Relaxation rate of a birth–death process with cooperatively repressed production

A count n = 0, 1, 2, … rises by one at rate b(n) = 100/(n² + 9) (cooperatively repressed production) and falls by one at rate d(n) = 4n/(n + 3) + 0.1n(n + 3) (Michaelis–Menten removal + recombination with an excess partner). Bound the generator's gap Δ, with no cut-off on n.

Bounds are rounded outwards (lower ones down, upper ones up), and the constant B in Hardy's inequality is rounded up. Percentages come from the printed bounds.

For any observable f, the differences f(n+1) − f(n) decay under a tridiagonal matrix whose row n is −d(n), a(n) = b(n) + d(n+1), −b(n+1). Constants drop out, so its lowest level is Δ. A positive trial vector with successive ratios v(n) gives Chen's Barta-type bound Δ ≥ inf κ(n), κ = a(n) − d(n)/v(n−1) − b(n+1)v(n).
With v = 1, κ = (n⁷ + 11n⁶ + 63n⁵ + 325n⁴ + 1914n³ + 10374n² + 19352n + 13560)/[5(n + 3)(n + 4)(n² + 9)(n² + 2n + 10)], and runs 113/45, 228/65, 3.34, 179/63, 2.47, 2.29, 2.23, 2.26, 2.35, …. Its least value is at n = 6, so Δ ≥ 2.23.

From π(n+1)/π(n) = b(n)/d(n+1), the equilibrium π runs 0.0044, 0.035, 0.133, 0.269, 0.294, 0.181, 0.066, 0.015, 0.0022, …, with median 4. Hardy's inequality gives Δ ≥ 1/(4B), where B is the largest product of a tail's probability and the resistance Σ1/(πb) between it and the median. From the unrounded π, the largest on each side are 0.441 × 0.668 for n ≤ 3 and 0.0834 × 2.73 for n ≥ 6. So Δ ≥ 1/(4 × 0.295) ≥ 0.847.

To force κ ≥ x, take p(n) = b(n+1)v(n) from the pivots p(n) = a(n) − x − b(n)d(n)/p(n−1). Long values of b, d and a are shown to five digits, but used unrounded:
n | b | d | a | p at x = 2.75, rounded down | at 2.77, up
0 | 100/9 | 0 | 563/45 | 9.76 | 9.75
1 | 10 | 1.4 | 12.6 | 8.41 | 8.4
2 | 100/13 | 2.6 | 747/65 | 6.36 | 6.35
3 | 50/9 | 3.8 | 3352/315 | 4.57 | 4.55
4 | 4 | 178/35 | 10.5 | 3.29 | 3.26
5 | 50/17 | 6.5 | 2807/255 | 2.44 | 2.38
6 | 20/9 | 121/15 | 541/45 | 1.92 | 1.73
7 | 50/29 | 9.8 | 13.433 | 1.88 | 0.897
8 | 100/73 | 644/55 | 5537/365 | – | −5.48
As p(7) ≥ (4/3)b(8), continue with v = 4/3. Then κ(8 + j) − 2.75 ≥ (3j⁸ + 252j⁷ + 9006j⁶ + 179808j⁵ + 2197337j⁴ + 16815408j³ + 78517614j² + 203949292j + 224430960)/[120(j + 12)(j + 11)(j² + 16j + 73)(j² + 18j + 90)] ≥ 0, so Δ ≥ 2.75. The pivot −5.48 shows that a finite block has a level at or below 2.77, so Δ ≤ 2.77.

The same two tests, with x optimized:
pivots kept | tail v | Δ ≥ | Δ ≤ | width over the best upper bound | seconds
2 | 11/10 | 2.64 | 8.82 | 224% | 0.4
3 | 8/7 | 2.688 | 6.40 | 134% | 0.4
5 | 9/8 | 2.730 | 3.62 | 32% | 0.4
6 | 11/10 | 2.7546 | 3.06 | 11% | 0.4
8 | 21/20 | 2.76032 | 2.773 | 0.46% | 0.4
9 | 21/20 | 2.76044 | 2.7619 | 0.053% | 0.4
11 | 1 | 2.76049 | 2.76050 | <0.001% | 0.4

So 2.76049 ≤ Δ ≤ 2.76050, a width of under 0.001% of the upper bound. Hardy reaches 31% of that bound, and v = 1 reaches 81%. The test function n has ⟨b⟩/Var n ≈ 4.80/1.72, about 1.01 times that bound (uncertified).